The low levels of HeH₅⁶⁺ as an uneven chain

Nuclei 1–6, of charges 2, 1, 1, 1, 1, 1, are fixed on the z axis at 0, 0.9, 1.5, 2.1, 3 and 3.9. An electron in ℝ³, at distances r₁, …, r₆ from them, has H = −½Δ − 2/r₁ − 1/r₂ − … − 1/r₆ in atomic units. Which levels lie below −2.10125, and in what order?

Bounds are rounded outwards (lower ones down, upper ones up). Gaps come from the printed bounds.

The point group is C∞v, and no two sites are equivalent. Sectors with axial angular momentum 0, 1, 2 are σ, π, δ; π is 2-fold. The second level of σ is called 2σ. One s orbital on each of the 6 sites spans 6×σ, and the 18 p orbitals span 6×σ and 6×π.

The table gives the distances Rᵢⱼ and, from their unrounded values, the potential of the other charges Zⱼ and ⟨H⟩ (rounded up) in each nucleus's own 1s orbital.
site | to 1 | to 2 | to 3 | to 4 | to 5 | to 6 | Σ Zⱼ/Rᵢⱼ | 1s energy
1 | 0 | 0.9 | 1.5 | 2.1 | 3 | 3.9 | 2.84 | −4.75
2 | 0.9 | 0 | 0.6 | 1.2 | 2.1 | 3 | 5.53 | −4.33
3 | 1.5 | 0.6 | 0 | 0.6 | 1.5 | 2.4 | 5.75 | −4.38
4 | 2.1 | 1.2 | 0.6 | 0 | 0.9 | 1.8 | 5.12 | −4.21
5 | 3 | 2.1 | 1.5 | 0.9 | 0 | 0.9 | 4.03 | −3.72
6 | 3.9 | 3 | 2.4 | 1.8 | 0.9 | 0 | 2.93 | −3.02

By Birman–Schwinger, the levels below −(2.05)²/2 are as many as the eigenvalues above 2.05 of Σ ZᵢPᵢₙ/n, where Zᵢ is site i's charge and Pᵢₙ projects on its shell n of Sturmians (hydrogen orbitals with exponent 2.05) in the inner product of −½Δ + 2.10125. Past shell N, replacing 1/n by 0 can only lower that count, and by 1/(N+1) only raise it. The larger count is finite once 7/(N+1) < 2.05, from N = 3 on. Interval arithmetic gives these numbers of levels in each sector, and of states in all:
N | σ | π | others | states | time
2 | ≥2 | ≥0 | ≥0 | ≥2 | 20 ms
3 | 3–9 | 1–3 | 0–1 | 5–17 | 60 ms
4 | 3–7 | 1–2 | 0 | 5–11 | 70 ms
6 | 5 | 2 | 0 | 9 | 90 ms
Once angular momentum 3 has no level, the centrifugal term empties all higher ones. So exactly 9 states, not counting spin, lie below −2.10125.

Moving the exponent from 2.05 until a count changes encloses each level E.
level | N=4 (0.4 s) | N=8 (0.6 s) | N=18 (5.8 s) | functions | last gap/(−E)
1σ | [−5.76, −4.99] | [−5.534, −5.456] | [−5.5123, −5.5057] | 1026 | 0.1%
2σ | [−4.98, −3.94] | [−4.67, −4.51] | [−4.619, −4.605] | 1026 | 0.3%
3σ | [−4.03, −2.79] | [−3.72, −3.57] | [−3.676, −3.664] | 1026 | 0.3%
4σ | [−3.17, −2.02] | [−2.71, −2.52] | [−2.662, −2.650] | 1026 | 0.5%
5σ | [−2.58, −1.69] | [−2.407, −2.342] | [−2.3873, −2.3822] | 1026 | 0.2%
1π | [−3.09, −2.68] | [−3.007, −2.985] | [−3.00281, −3.00231] | 918 | 0.02%
2π | [−2.49, −1.77] | [−2.332, −2.291] | [−2.3238, −2.3226] | 918 | 0.05%
Of 10 pairs of levels in different sectors, these columns order 6, 10 and 10. N = 18 proves 1σ < 2σ < 3σ < 1π < 4σ < 5σ < 2π.

The first excitation, to 2σ, costs between 0.886 and 0.908.

With all lengths times 0.5, N = 18 gives 1σ in [−8.5636, −8.5606], 2σ in [−6.1914, −6.1859], 3σ in [−4.0964, −4.0911], 1π in [−4.10192, −4.10166], 4σ in [−3.0937, −3.0893], 5σ in [−2.6373, −2.6350] and 2π in [−2.69700, −2.69653]. So on the way 3σ crosses 1π and 5σ crosses 2π.